Moment bounds for ions of spin 1/2 and 3/2 joined by a ligand at 105°

The cluster has six orbitals and eight electrons, with model parameters in eV:
- ion A: orbital d₁ at ε = −1; U = 4
- ligand L: orbitals x and y at ε = −6; U = 3, J = 0.6
- ion B: orbitals d₁, d₂ and d₃ at ε = −6.6; U = 4, J = 0.6
Each atom has Σ εᵢnᵢ + U Σ nᵢ↑nᵢ↓, plus Kanamori's (U − 5J/2)nᵢnⱼ − 2J Sᵢ·Sⱼ + J(c†ᵢ↑c†ᵢ↓cⱼ↓cⱼ↑ + h.c.) for each pair of its orbitals. The hopping −t Σσ (c†ᵢσ cⱼσ + h.c.) has t = 1.19 for A(d₁)–L(x); t = −1.19 for B(d₁)–L(x); t = 0.91 for A(d₁)–L(y) and B(d₁)–L(y).

E(S) is this finite model's lowest energy with total spin S, measured from −26.2 eV, the rounded minimum without hopping. Do high-degree operators on single atoms or bilinears between atoms give the better lower bound?

Bounds are rounded outwards (lower ones down, upper ones up). Gaps and percentages come from the printed numbers, and those marked ≤ are rounded up.

Writing n(s) for n electrons with spin s, the interacting atoms have these lowest energies at and near their fillings:
- A: 0(0) at 0; 1(1/2) at −1; 2(0) at 2
- L: 2(0) at −9.6; 2(1) at −10.8; 3(1/2) at −12; 4(0) at −12
- B: 2(0) at −9.8; 2(1) at −11; 3(1/2) at −11.4; 3(3/2) at −13.2; 4(0) at −9; 4(1) at −10.2

Without hopping, a lowest state has 1(1/2) on A, 4(0) on L and 3(3/2) on B, at −1 − 12 − 13.2. With it, numerical eigenvectors give E(0) ≤ −0.16741, E(1) ≤ −1.22242 and E(2) ≤ −1.21020. For certified lower bounds we minimize ⟨H⟩ over symmetric moments that make ⟨X†Y⟩ positive semidefinite for X and Y in one list for the whole cluster, in a state annihilated by Σnᵢ − 8, by the total Sᶻ − S and S⁺, and by operators that lead to an impossible sector. The list always has 1, c, c† and the bilinears within each atom.

One route adds the bilinears between atoms, which gives the D, Q and G conditions. The other makes each interacting atom's density matrix positive, and adds the spin-½ parts of its cubic operators c†cc and quintic ones c†c†ccc, with adjoints, in which just one orbital, a hopping one, appears an odd number of times. For example, with L's orbitals numbered in order, the commutator of c₁↑ with that atom's energy is −6c₁↑ + 3n₁↓c₁↑ + 1.2n₂↑c₁↑ + 1.8n₂↓c₁↑ − 0.6S⁻₂c₁↓ + 0.6c†₁↓c₂↓c₂↑. Spin dressing adds Sᶻc↑ + S⁻c↓, with an ion's spin and another atom's hopping electron.

constraints | moments for each S | seconds | E(0) ≥ | E(1) ≥ | E(2) ≥ | gap/|E(1)|
atomic density matrices | 83, 165, 165 | 0.4 | −1.647 | −1.646 | −1.2308 | 35%
those + cubic | 158, 315, 315 | 1.4 | −0.990 | −1.346 | −1.21021 | 10%
those + cubic + quintic | 414, 827, 827 | 7.8 | −0.929 | −1.331 | −1.21021 | 8.9%
DQG | 121, 278, 278 | 0.7 | −0.2240 | −1.22246 | −1.21021 | ≤0.01%
DQG + atomic density matrices | 144, 323, 323 | 1.9 | −0.1970 | −1.22246 | −1.21021 | ≤0.01%
both routes | 444, 923, 923 | 12 | −0.1812 | −1.22244 | −1.21021 | ≤0.01%
both + spin dressing | 578, 1227, 1227 | 22 | −0.1752 | −1.22244 | −1.21021 | ≤0.01%

For the triplet, which hopping takes down to −1.22 eV, DQG ends within 0.04 meV, while the atomic route leaves 108.58 meV. The trial states put the quintet 12.22 meV above the triplet, and the table proves at least 12.21 meV. These are some uncertified optimal moments for S = 1, each rounded on its own, where a hop is Σσ (c†c + h.c.).

mean of | first row | with cubic | DQG | last row | trial state, symmetrized
electrons in A(d₁) | 1.000 | 1.069 | 1.135 | 1.135 | 1.135
electrons in L(x) | 1.612 | 1.768 | 1.813 | 1.813 | 1.813
electrons in L(y) | 1.895 | 1.881 | 1.913 | 1.913 | 1.913
electrons in B(d₁) | 1.000 | 1.108 | 1.139 | 1.139 | 1.139
electrons in B(d₂) | 1.247 | 1.087 | 1.000 | 1.000 | 1.000
spin squared on A | 0.750 | 0.696 | 0.646 | 0.646 | 0.646
spin squared on B | 2.860 | 3.237 | 3.503 | 3.503 | 3.503
hop A(d₁)–L(x) | 1.068 | 0.716 | 0.599 | 0.599 | 0.599
hop A(d₁)–L(y) | 0.349 | 0.463 | 0.365 | 0.365 | 0.365
hop L(x)–B(d₁) | −1.049 | −0.652 | −0.597 | −0.596 | −0.596
hop L(y)–B(d₁) | 0.335 | 0.415 | 0.363 | 0.363 | 0.363
spin product of A and B | −0.747 | −0.907 | −1.022 | −1.022 | −1.022

Scaling every hopping changes the comparison as follows, leaving out S = 2 (within 1 meV throughout) and rows with a trial energy above −0.005 eV.

S | factor | E(S) ≤ | with cubic | gap | DQG | gap
0 | 2 | −3.7853 | −4.456 | 18% | −3.8392 | 1.4%
0 | 4 | −13.3399 | −13.600 | 1.9% | −13.3520 | 0.091%
1 | 0.25 | −0.091864 | −0.09267 | 0.88% | −0.091866 | ≤0.01%
1 | 0.5 | −0.35048 | −0.3620 | 3.3% | −0.35049 | ≤0.01%
1 | 2 | −3.8493 | −4.295 | 12% | −3.8583 | 0.23%
1 | 4 | −12.28516 | −12.413 | 1.0% | −12.28596 | ≤0.01%